A ring of 15 squares around 1/4 of a flux quantum

A B C · ·
D ○ E F ·
G H I J K
L M N O ·

A flux f = 1/4 threads the hole ○, and the lettered unit squares are field-free, with Neumann walls. Bound the lowest eigenvalue λ₁ of the continuum magnetic Laplacian.

Bounds, including those on the difference between two levels, are rounded outwards (lower ones down, upper ones up). Gaps and that difference come from the printed bounds.

For an upper bound, let ψ have constant modulus, and let its phase change only across the strips from the hole to the outside: B and D of length 1; EF and HM of length 2. They add like resistors, to Σ1/length = 3, so λ₁ ≤ (π/2)²/(15×3) ≤ 0.0549.

From below, split ψ into its means on the squares and a remainder, which costs at least π². That gives 1/λ₁ ≤ 1/a + 1/π², where a is the lowest level of the squares' graph Laplacian, with the phase π/2 on GH and LM. Less 0.0222, that matrix has these Gaussian pivots:

square | neighbours | diagonal | pivot
A | B D | 1.9778 | 1.978
B | A C | 1.9778 | 1.472
C | B E | 1.9778 | 1.299
D | A G | 1.9778 | 1.208
E | C F I | 2.9778 | 2.150
F | E J | 1.9778 | 1.513
G | D H L | 2.9778 | 2.121
H | G I M | 2.9778 | 2.506
I | E H J N | 3.9778 | 2.961
J | F I K O | 3.9778 | 2.732
K | J | 0.9778 | 0.612
L | G M | 1.9778 | 1.397
M | H L N | 2.9778 | 1.434
N | I M O | 2.9778 | 1.416
O | J N | 1.9778 | 0.00042

All 15 are positive, so a > 0.0222 and λ₁ ≥ 0.0221. On Crouzeix–Raviart triangles of diameter h:

h | edges | Liu's bound | linear Ritz | gap/Ritz | time
1 | 101 | 0.0250 | 0.0327 | 24% | 20 ms
1/2 | 382 | 0.0268 | 0.0300 | 11% | 30 ms
1/4 | 1484 | 0.0277 | 0.0290 | 4.5% | 60 ms
1/8 | 5848 | 0.02805 | 0.02855 | 1.8% | 0.3 s

Given Liu's bound on a higher level, Lehmann–Goerisch with quartic elements encloses two.

f | graph bound | given | λ₁ | λ₂ | strips' bound
1/16 | 0.00145 | λ₃ ≥ 0.561 | 0.001868 to 0.001869 | 0.3989 to 0.3990 | π²/2880 ≤ 0.00343
1/8 | 0.00580 | λ₃ ≥ 0.583 | 0.007401 to 0.007402 | 0.3737 to 0.3738 | π²/720 ≤ 0.0138
1/4 | 0.0221 | λ₃ ≥ 0.635 | 0.02829 to 0.02830 | 0.3088 to 0.3089 | π²/180 ≤ 0.0549
3/8 | 0.0443 | λ₃ ≥ 0.674 | 0.05678 to 0.05679 | 0.2491 to 0.2492 | π²/80 ≤ 0.124
7/16 | 0.0536 | λ₃ ≥ 0.685 | 0.06865 to 0.06867 | 0.2290 to 0.2291 | 49π²/2880 ≤ 0.168
1/2 | 0.0572 | λ₃ ≥ 0.689 | 0.07348 to 0.07349 | 0.2214 to 0.2215 | π²/45 ≤ 0.220

At f = 1/2 they avoid crossing by 0.147 to 0.149, and the lower quartic state has these probabilities, in percent and uncertified:

 0.1  0.8  3.4    ·    ·
 1.7    ○  6.5  8.5    ·
 5.3  7.2  8.8 10.1 11.3
 7.3  8.4  9.8 10.8    ·